Is there a gap in a chain of 4 species with biased exchange?

Each site of an infinite chain has the states |0⟩, |1⟩, |2⟩, |3⟩, and H = Σhᵢ, where hᵢ acts on 2 consecutive sites as P₁ + P₂ + P₃ + P₄ + P₅ + P₆ + P₇, with orthogonal projectors on
P₁: |01⟩ − 3|10⟩
P₂: |02⟩ − 2|20⟩
P₃: |03⟩ − 3|30⟩
P₄: |12⟩ − 4|21⟩
P₅: |13⟩ − 2|31⟩
P₆: |23⟩ − 4|32⟩
P₇: the span of |11⟩, |22⟩, |33⟩
Bound Δ, the infimum of the positive spectrum over all finite defects and domain walls between zero-energy states.

All bounds are rounded outwards (lower ones down, upper ones up). The percentage width comes from the printed bounds, as does the percentage after “at least”, which is rounded down.

The moves conserve the counts N(1), N(2) and N(3). Up to period 3, the repeating pattern on which no term acts is 0.

Upper bounds. H maps a finite defect in such patterns only to other shapes and positions of it, and any positive level among these is at least Δ (z is the Bloch phase per step, tried at ±1). A search of hundreds of defects for low levels gave these examples:
- …000 1 000… only hops, in steps of 1. On it 10H = 10 − 3z − 3z⁻¹. At z = 1 this is 2/5.
- …000 2 000… only hops, in steps of 1. On it 5H = 5 − 2z − 2z⁻¹. At z = 1 this is 1/5.

On 3 sites, h₁+h₂ splits the strings on which it acts into connected classes. Those with the lowest nonzero levels are:
001 010 100 (and 1 more with this spectrum): [[1,−3,0], [−3,10,−3], [0,−3,9]]/10, eigenvalues 0, 7/10, 13/10
002 020 200: [[1,−2,0], [−2,5,−2], [0,−2,4]]/5, eigenvalues 0, 3/5, 7/5
011 101 110 (and 1 more with this spectrum): [[11,−3,0], [−3,10,−3], [0,−3,19]]/10, eigenvalues 7/10, 13/10, 2
012 021 102 120 201 210: [[27,−40,−51,0,0,0], [−40,194,0,0,−68,0], [−51,0,187,−68,0,0], [0,0,−68,146,0,−40], [0,−68,0,0,153,−51], [0,0,0,−40,−51,313]]/170, characteristic polynomial x(x − 2)(425x² − 850x + 351)², eigenvalues 0, (85 − √1258)/85 (×2), (85 + √1258)/85 (×2), 2
022 202 220 (and 2 more with this spectrum): [[6,−2,0], [−2,5,−2], [0,−2,9]]/5, eigenvalues 3/5, 7/5, 2
123 132 213 231 312 321: [[10,−20,−20,0,0,0], [−20,97,0,0,−34,0], [−20,0,97,−34,0,0], [0,0,−34,73,0,−20], [0,−34,0,0,73,−20], [0,0,0,−20,−20,160]]/85, characteristic polynomial x(x − 2)(289x² − 578x + 237)², eigenvalues 0, (17 − 2√13)/17 (×2), (17 + 2√13)/17 (×2), 2

A short certificate, checked exactly, is M = {h₁,h₂} + ΣᵢΣ_P aᵢ(P) Pᵢ ≥ 0, where h = ΣP:
projector | a₁, a₂ | 1 − Σa
P₁ | 0.5, 0.31 | 0.19
P₂ | 0.45, 0.36 | 0.19
P₃ | 0.4, 0.41 | 0.19
P₄ | 0.41, 0.4 | 0.19
P₅, P₇ | 0.36, 0.45 | 0.19
P₆ | 0.2, 0.61 | 0.19
The anticommutators have total weight 1 at distance 1, as in H², and farther terms commute and have products ≥ 0. So the translates of M add up to at most H² − 0.19H, and Δ ≥ 0.19.

Lower bounds. Let εₘ be the least nonzero level of m consecutive terms with open ends. Terms more than 1 apart commute, so their products are ≥ 0, and ‖h‖ ≤ 1. Squaring the block and adding its translates, as Knabe did, then gives Δ ≥ (mεₘ − 1)/(m − 1). Gosset and Mozgunov's weights j(m + 1 − j) on the terms give (35/32)(ε₅ − 1/7) at m = 5. More flexibly, a semidefinite program makes Σᵢⱼhᵢhⱼ/(m − |i − j|) − γΣhᵢ/m + Y⊗1 − 1⊗Y ≥ 0 on the block, where Y acts on the excited states of m − 1 terms, within each class of strings that they connect. Over all translates Y cancels and only distant products are missing, so H² ≥ γH and Δ ≥ γ.
m | largest matrix | εₘ ≥ | in the class of | Knabe | Gosset–Mozgunov | unknowns in Y | γ | seconds
2 | 6 | 0.5758 | 123 | 0.1516 | 0.1516 | 9 | 0.199999 | 0.05
3 | 24 | 0.4207 | 0012 | 0.131 | 0.167 | – | not run | 0.02
4 | 60 | 0.3434 | 00012 | 0.124 | 0.170 | – | not run | 0.04
5 | 180 | 0.3008 | 000012 | 0.126 | 0.172 | – | not run | 0.2

What mattered at m = 2. Each version of that inequality is limited by a worst block state (uncertified), whose products at distance 0, 1, … add up to about the best γ, in units of its energy.
version | % of its energy in the leading parts of h | products by distance | γ
Y = 0 | P₅: 46, P₄: 27, P₆: 27 | 1.000, −0.848 | 0.1516
full | P₂: 100 | 1.000, −0.800 | 0.199999

So 0.199999 ≤ Δ ≤ 1/5, a width of under 0.001% of the upper bound. The level ε₅ exceeds Δ by at least 50%.